Order of two Bloch levels at X in a square lattice with plane group p4mm

A particle in the infinite continuum has H = −∇² + V, with

V = 0.2 C₁ − 0.1 C₂
C₁ = cos x + cos y
C₂ = cos 3x cos y + cos x cos 3y

Lengths are in units of a/2π and energies of (2πħ/a)²/2m, for a square of side a. Reciprocal vectors G = (h, j) have integer entries, and |G|² = h² + j².

At Bloch vector k = (1/2, 0), sector A is even under (x, y) → (−x, y) and (x, −y). Sector B is even under (x, −y), and odd under (−x, y). Bound their lowest levels, E_A and E_B, and Δ = E_B − E_A.

Bounds are rounded outwards (lower ones down, upper ones up), and each term in a sum's upper bound is rounded up. Percentages and bounds on Δ come from the printed numbers.

Term by term, V ≥ v = −(0.2×2 + 0.1×2) = −0.6.

Sector A has symmetrized waves of kinetic energy 0.25, 1.25, 2.25, …, of which seven are needed.

function | kinetic energy t | mean square
f₁ = cos(x/2) | 0.25 | 1/2
f₂ = cos(x/2) cos y | 1.25 | 1/4
f₃ = cos(3x/2) | 2.25 | 1/2
f₄ = cos(5x/2) cos y | 7.25 | 1/4
f₅ = cos(x/2) cos 3y | 9.25 | 1/4
f₆ = cos(3x/2) cos 3y | 11.25 | 1/4
f₇ = cos(7x/2) cos y | 13.25 | 1/4

C₁f₁ = (1/2) f₁ + f₂ + (1/2) f₃
C₂f₁ = (1/2) f₄ + (1/2) f₅ + (1/2) f₆ + (1/2) f₇
Vf₁ = 0.1 f₁ + 0.2 f₂ + 0.1 f₃ − 0.05 f₄ − 0.05 f₅ − 0.05 f₆ − 0.05 f₇

So f₁ has energy θ = 0.25 + 0.1 = 0.35, and squared couplings (after normalization) w₂ = 0.2²/2 = 0.02, w₃ = 0.1² = 0.01, w₄ = 0.05²/2 = 0.00125, w₅ = 0.05²/2 = 0.00125, w₆ = 0.05²/2 = 0.00125 and w₇ = 0.05²/2 = 0.00125. Orthogonal to f₁, H ≥ t + v ≥ 1.25 − 0.6 = 0.65. By the Schur complement, any E below 0.65 with Σ w/(t + v − E) ≤ θ − E is a lower bound. At E = 0.286 the sum is 0.02/0.364 + 0.01/1.364 + 0.00125/6.364 + 0.00125/8.364 + 0.00125/10.364 + 0.00125/12.364 ≤ 0.0550 + 0.0074 + 0.0002 + 0.0002 + 0.0002 + 0.0002 = 0.0632, and θ − E = 0.064, so E_A ≥ 0.286. Temple's inequality, with variance Σw = 0.035 and the second level at least 0.65, gives 0.35 − 0.035/0.3 ≥ 0.233. V averages 0.1 in f₂, so f₁ + u f₂ has energy (0.35 + 0.2 u + 0.675 u²)/(1 + 0.5 u²), and u = −0.2 gives E_A ≤ 0.331.

Sector B starts at t = 0.25, 1.25, 2.25, …, of which seven are needed.

function | t | mean square
g₁ = sin(x/2) | 0.25 | 1/2
g₂ = sin(x/2) cos y | 1.25 | 1/4
g₃ = sin(3x/2) | 2.25 | 1/2
g₄ = sin(5x/2) cos y | 7.25 | 1/4
g₅ = sin(x/2) cos 3y | 9.25 | 1/4
g₆ = sin(3x/2) cos 3y | 11.25 | 1/4
g₇ = sin(7x/2) cos y | 13.25 | 1/4

C₁g₁ = −(1/2) g₁ + g₂ + (1/2) g₃
C₂g₁ = −(1/2) g₄ − (1/2) g₅ + (1/2) g₆ + (1/2) g₇
Vg₁ = −0.1 g₁ + 0.2 g₂ + 0.1 g₃ + 0.05 g₄ + 0.05 g₅ − 0.05 g₆ − 0.05 g₇

Here θ = 0.25 − 0.1 = 0.15, and w₂ = 0.2²/2 = 0.02, w₃ = 0.1² = 0.01, w₄ = 0.05²/2 = 0.00125, w₅ = 0.05²/2 = 0.00125, w₆ = 0.05²/2 = 0.00125 and w₇ = 0.05²/2 = 0.00125. E must stay below 1.25 − 0.6 = 0.65. At E = 0.106 the sum is 0.02/0.544 + 0.01/1.544 + 0.00125/6.544 + 0.00125/8.544 + 0.00125/10.544 + 0.00125/12.544 ≤ 0.0368 + 0.0065 + 0.0002 + 0.0002 + 0.0002 + 0.0001 = 0.0440, and θ − E = 0.044, so E_B ≥ 0.106. Temple's inequality, with variance Σw = 0.035, gives 0.15 − 0.035/0.5 ≥ 0.080. V averages −0.1 in g₂, so g₁ + u g₂ has energy (0.15 + 0.2 u + 0.575 u²)/(1 + 0.5 u²), and u = −0.2 gives E_B ≤ 0.131.

So far −0.225 ≤ Δ ≤ −0.155, which already puts B lower. Now let P project on a sector's n functions of least kinetic energy, listed above or not. Ritz's upper bound ignores the rest. Schur's lower bound keeps the couplings to them, but lowers V to −0.6 among them. Aronszajn's lowers W = V + 0.6 ≥ 0 to WP(PWP)⁻¹PW, and also bounds the second level, which Temple's inequality needs.

sector | n | Ritz (upper) | Schur | Aronszajn | Temple | (upper − best lower)/splitting | time
A | 1 | 0.350 | 0.286 | 0.291 | 0.257 | 30% | 3 ms
A | 3 | 0.32529 | 0.32454 | 0.32454 | 0.32013 | 0.38% | 3 ms
A | 7 | 0.32514 | 0.32459 | 0.32459 | 0.32050 | 0.28% | 3 ms
A | 16 | 0.32463314 | 0.32463217 | 0.32463217 | 0.32461637 | 0.00049% | 4 ms
B | 1 | 0.150 | 0.106 | 0.109 | 0.088 | 21% | 3 ms
B | 3 | 0.12577 | 0.12490 | 0.12492 | 0.11998 | 0.43% | 3 ms
B | 7 | 0.12552 | 0.12493 | 0.12494 | 0.12046 | 0.29% | 3 ms
B | 16 | 0.1249656 | 0.1249644 | 0.1249644 | 0.1249456 | 0.00060% | 4 ms

Hence −0.19966874 ≤ Δ ≤ −0.19966657, and B is lower. Among all the levels at this k (uncertified), E_A is band 2 and E_B is band 1.

First-order perturbation theory gives Δ = −0.2. Second order gives 0.35 − 0.02/1 − 0.01/2 − 0.00125/7 − 0.00125/9 − 0.00125/11 − 0.00125/13 ≈ 0.324473 for A, which is provably too low, by about 0.080% of |Δ|. For B it gives 0.15 − 0.02/1 − 0.01/2 − 0.00125/7 − 0.00125/9 − 0.00125/11 − 0.00125/13 ≈ 0.124473, which is provably too low, by about 0.25% of |Δ|.

Against E_A ≈ 0.3246322 (from a more precise calculation), at n = 7 the Ritz value, 0.3251312, is 0.0004990 too high and the Schur bound, 0.3245904, is 0.0000418 too low. The omitted part of the state has mean kinetic energy 9.3 and mean potential 0.10 (uncertified), where the bound assumes −0.6. Giving every omitted function the least of their kinetic energies, 7.25, makes the Schur bound 0.3243736, which multiplies its error by 6.2.